Temple's inequality by Wick ordering in two dimensions

(a) A particle in two dimensions has H = −∇² + V with V = x²y²/2 + y⁴/10 + x² (ħ²/2m = 1). E₀ is its lowest energy. Enclose E₀ from the mean and variance of H in a Gaussian.
(b) As in (a), with V = x²y²/2 + y⁴/2 + x².
(c) As in (a), with V = x²y²/2 + 2y⁴ + x².

Bounds are rounded outwards (lower ones down, upper ones up), and energy variances are rounded up. Gaps and percentages come from the rounded numbers as printed.

(a) The ground state is unchanged by every reversal of coordinates that keeps V; let E₁ be the next such level. With V₀ = x² + 4y²/9,
  V − V₀ = (1/10)(y² − 20/9)² + x²y²/2 − 40/81
V₀'s first such excited state is the one that grows as y² times its Gaussian, at 1 + 2/3 + 4/3 + 4/3 = 13/3, so E₁ ≥ 13/3 − 40/81 > 19/5 = ρ. If E₁ ≥ ρ, then (H − E₀)(H − ρ) ≥ 0, so a state of mean energy η < ρ and variance σ² gives Temple's bounds η − σ²/(ρ − η) ≤ E₀ ≤ η.

If a Gaussian φ² gives x the variance α, the Wick powers :x²: = x² − α, :x³: = x³ − 3αx and :x⁴: = x⁴ − 6αx² + 3α² are orthogonal, with ⟨(:xⁿ:)²⟩ = n!αⁿ. Mixed powers are their products. In them, the constant term of Hφ/φ is η and the rest gives σ².

Take φ = e^(−x²/2 − y²/2), with variances (1/2, 1/2). Then
  Hφ/φ = x²y²/2 + y⁴/10 − y² + 2
    = (1/2):x²y²: + (1/10):y⁴: + (1/4):x²: − (9/20):y²: + 17/10
  σ² = (1/2)²(1/4) + (1/10)²(3/2) + (1/4)²(1/2) + (9/20)²(1/2) ≤ 0.21
with 48% of that from :y²:. So η = 17/10 and E₀ ≥ 17/10 − 0.21/(19/5 − 17/10) = 8/5 = 1.6.

Take φ = e^(−3x²/5 − 2y²/5), with variances (5/12, 5/8). Then
  Hφ/φ = x²y²/2 + y⁴/10 − 11x²/25 − 16y²/25 + 2
    = (1/2):x²y²: + (1/10):y⁴: − (51/400):x²: − (17/300):y²: + 213/128
  σ² = (1/2)²(625/2304) + (1/10)²(1875/512) + (51/400)²(25/72) + (17/300)²(25/32) ≤ 0.113
with 60% of that from :x²y²:. So η = 213/128 and E₀ ≥ 213/128 − 0.113/(19/5 − 213/128) > 1.611.

So 1.611 ≤ E₀ ≤ 1.665, a gap of 3.3% of the zero-point energy. Numerically (uncertified) E₀ ≈ 1.6495. On the same scale the lower bounds 1.600 and 1.611 miss it by 3.0% and 2.3%, and the upper bounds 1.700 and 1.665 by 3.1% and 0.94%.

(b) With V₀ = x² + y²,
  V − V₀ = (1/2)(y² − 1)² + x²y²/2 − 1/2
V₀'s first such excited state is the one that grows as x² times its Gaussian, at 1 + 1 + 2 + 2 = 6, so E₁ ≥ 6 − 1/2 = 11/2 = ρ.

Take φ = e^(−x²/2 − y²/2), with variances (1/2, 1/2). Then
  Hφ/φ = x²y²/2 + y⁴/2 − y² + 2
    = (1/2):x²y²: + (1/2):y⁴: + (1/4):x²: + (3/4):y²: + 2
  σ² = (1/2)²(1/4) + (1/2)²(3/2) + (1/4)²(1/2) + (3/4)²(1/2) ≤ 0.75
with 50% of that from :y⁴:. So η = 2 and E₀ ≥ 2 − 0.75/(11/2 − 2) = 25/14 > 1.785.

Take φ = e^(−x²/2 − 2y²/3), with variances (1/2, 3/8). Then
  Hφ/φ = x²y²/2 + y⁴/2 − 16y²/9 + 7/3
    = (1/2):x²y²: + (1/2):y⁴: + (3/16):x²: − (29/72):y²: + 757/384
  σ² = (1/2)²(9/64) + (1/2)²(243/512) + (3/16)²(1/2) + (29/72)²(9/32) ≤ 0.218
with 54% of that from :y⁴:. So η = 757/384 and E₀ ≥ 757/384 − 0.218/(11/2 − 757/384) > 1.909.

So 1.909 ≤ E₀ ≤ 1.972, a gap of 3.2% of the zero-point energy. Numerically (uncertified) E₀ ≈ 1.9434. On the same scale the lower bounds 1.785 and 1.909 miss it by 8.2% and 1.8%, and the upper bounds 2.000 and 1.972 by 2.9% and 1.5%.

(c) With V₀ = x² + y²,
  V − V₀ = 2(y² − 1/4)² + x²y²/2 − 1/8
V₀'s first such excited state is the one that grows as x² times its Gaussian, at 1 + 1 + 2 + 2 = 6, so E₁ ≥ 6 − 1/8 = 47/8 = ρ.

Take φ = e^(−x²/2 − y²), with variances (1/2, 1/4). Then
  Hφ/φ = x²y²/2 + 2y⁴ − 4y² + 3
    = (1/2):x²y²: + 2:y⁴: + (1/8):x²: − (3/4):y²: + 39/16
  σ² = (1/2)²(1/16) + 2²(3/32) + (1/8)²(1/2) + (3/4)²(1/8) ≤ 0.469
with 80% of that from :y⁴:. So η = 39/16 and E₀ ≥ 39/16 − 0.469/(47/8 − 39/16) > 2.301.

So 2.301 ≤ E₀ ≤ 2.438, a gap of 5.7% of the zero-point energy. Numerically (uncertified) E₀ ≈ 2.4034. On the same scale the lower bound misses it by 4.3%, and the upper by 1.4%.